Second-order bounds on the mean square charge of Ge in HGeCl

HGeCl lies in the yz plane, with z pointing from Ge to Cl and H on the +y side. It has Ge–H = 1.61 Å, Ge–Cl = 2.21 Å and ∠HGeCl = 95°. Ĥ is the Coulomb Hamiltonian of 12 electrons (38 more are frozen) in 9 orbitals: 15a′² 16a′² 17a′² 6a″² 18a′² 19a′² of Hartree–Fock (RHF) in cc-pVDZ, and the 3 virtual combinations closest to the STO-3G space. Its rounded integrals define a finite-basis problem, not the continuum one. Energies are in Eh, with totals counted from E(RHF) = −2535.436 Eh. The Fock levels are 15a′ −1.071 (91% on Cl), 16a′ −0.674 (61% on Ge), 17a′ −0.494 (58% on Cl), 6a″ −0.458 (95% on Cl), 18a′ −0.455 (83% on Cl), 19a′ −0.355 (62% on Ge), 7a″ 0.074 (95% on Ge), 20a′ 0.231 (75% on Ge) and 21a′ 0.374 (56% on Ge). Percentages are uncertified weights of orbitals on atoms and, below, of vectors in excitations i → a of the RHF determinant (only the largest are listed).

ψ is the lowest of 1316 ¹A′ states (in Cs), and A is the mean square charge of Ge, (n − 4)², where n counts the electrons in its valence atomic orbitals. Operators are projected on these states. Atomic orbitals are the valence STO-3G functions, projected on the active orbitals and Löwdin-orthogonalized. Enclose ⟨A⟩ in ψ with a width quadratic in the error of the trial states φ: the normalized Møller–Plesset wavefunctions through a given order. A sharp floor under the second level may be used. Bounds are rounded outwards. Widths are taken from the printed bounds; other table entries, intermediate steps and diagnostics use unrounded values.

As exceptions, shares of the width and ratios quoted in the text come from the printed numbers. The bound s on the sine of φ's angle to ψ is rounded up.

On the ¹A′ states, verified factorizations give A₋ = 0 ≤ A ≤ A₊ = 16. The second ¹A′ level (82% 6a″ → 7a″), rounded down, is β = 0.224. A verified Cholesky factorization of Ĥ − β plus a rank-one term proves that only ψ lies below it (this step needs the whole matrix, and is not timed below). Let E and a be the means in φ, r = (Ĥ − E)φ, σ = ‖r‖ and f = (A − a)φ. By Temple and Eckart, the sine of φ's angle to ψ is at most s = σ/√(σ² + (β − E)²).

For x ⊥ φ, subtracting [Ĥ, |x⟩⟨φ| − |φ⟩⟨x|] from A leaves ⟨A⟩ unchanged since ψ is an eigenstate (the hypervirial theorem). In φ, the mean becomes a′ = a − 2⟨r, x⟩ and the spread ρ = ‖f − Kx‖, where K is Ĥ − E projected off φ. Splitting ψ along and across φ then puts ⟨A⟩ between a′ ∓ 2sρ + s²(A∓ − a′ ∓ 2σ‖x‖), and solving Kx ≈ f removes the term linear in s.

Order 4 has E = −0.0422 and σ = 0.01167, so s = 0.01167/√(0.01167² + 0.2662²) < 0.0439. It has a = 0.9891, ‖f‖ = 1.216 and ⟨r, f⟩ = 0.00265. On f, K has mean 1.0409 and root mean square 1.1093, so the best multiple is x = (1.0409/1.1093²) f = 0.846 f, with ρ = 1.216×√(1 − (1.0409/1.1093)²) ≈ 0.420. With x minimizing ρ among m vectors f, Kf, …:
m | ms | ρ | ‖x‖ | a′ | 2sρ | lower | upper
0 | – | 1.22 | 0 | 0.9891 | 0.107 | 0.88 | 1.13
1 | 3 | 0.420 | 1.03 | 0.9846 | 0.0368 | 0.94 | 1.06
2 | 8 | 0.273 | 1.21 | 0.9842 | 0.0239 | 0.958 | 1.037
4 | 14 | 0.116 | 1.39 | 0.9830 | 0.0101 | 0.970 | 1.022
8 | 21 | 0.0247 | 1.46 | 0.9829 | 0.00217 | 0.978 | 1.014
16 | 30 | 0.00161 | 1.48 | 0.9829 | 0.000141 | 0.980 | 1.012
32 | 45 | 3.00×10⁻⁶ | 1.48 | 0.9829 | 2.63×10⁻⁷ | 0.980 | 1.012

At m = 8 the bounds are 0.9829 − 0.00217 − 0.00192×(0.98 + 0.034) and 0.9829 + 0.00217 + 0.00192×(15.02 + 0.034). The two terms in ρ are then 12% of the width, against 86% at m = 0. The last x is 14% 19a′ → 21a′, 10% 16a′ → 21a′ and 9.7% 17a′ → 20a′, and its largest contributions to a′ − a are −0.0010 (17a′ 6a″ → 7a″ 20a′), −0.00049 (6a″ 18a′ → 7a″ 20a′) and −0.00044 (16a′ 19a′ → 21a′²).

Diagonalization gives 0.9829, from which these errors are counted. Each row uses the first m within 15% of its best width (before clipping to A's range), and the last column divides its width by 0.252, the distance from RHF's 1.235 to the uncertified true 0.983 (A₋ or A₊ marks a bound no better than that):
φ | dimension | σ | s | error of a | of the last a′ | width at m = 0 | m used | lower | upper | relative width
RHF | 1 | 0.206 | 0.677 | 0.25 | −0.022 | 10 | 2 | A₋ | 8.6 | 34
order 1 | 106 | 0.0779 | 0.288 | 0.092 | −0.00041 | 2.9 | 4 | 0.8 | 2.4 | 6.3
order 2 | 891 | 0.0362 | 0.136 | 0.037 | 0.00034 | 0.97 | 8 | 0.95 | 1.27 | 1.3
order 3 | 1316 | 0.0192 | 0.0722 | 0.015 | 0.00010 | 0.45 | 8 | 0.974 | 1.066 | 0.37
order 4 | 1316 | 0.0117 | 0.0439 | 0.0062 | 1.1×10⁻⁵ | 0.25 | 8 | 0.978 | 1.014 | 0.14
order 6 | 1316 | 0.00690 | 0.0260 | 0.0011 | −1.4×10⁻⁵ | 0.14 | 16 | 0.982 | 0.994 | 0.048
order 8 | 1316 | 0.00624 | 0.0235 | 0.00021 | −1.3×10⁻⁵ | 0.13 | 16 | 0.9822 | 0.9912 | 0.036

From order 1 to order 8, s falls 12-fold, the plain width 22-fold and the corrected one 180-fold. The RHF value, 1.23471, is first excluded by order 3, and order 8 proves that correlation in this space lowers ⟨A⟩ by 0.2435 to 0.2526.

Changing Ge–Cl from 2.21 Å, with new orbitals, order 8 gives:
Ge–Cl | RHF | range | s | m | ρ | a′ | lower | upper
1.90 Å | 1.21 | [0, 16] | 0.0036 | 16 | 0.00049 | 0.97862 | 0.97860 | 0.97882
2.60 Å | 1.3 | [0, 16] | 0.16 | 8 | 0.056 | 1.02 | 0.98 | 1.39
3.00 Å | 1.37 | [0, 16] | 0.68 | 4 | 0.37 | 1.1 | A₋ | 8.7
3.50 Å | 1.43 | [0, 16] | no bound | – | – | – | – | –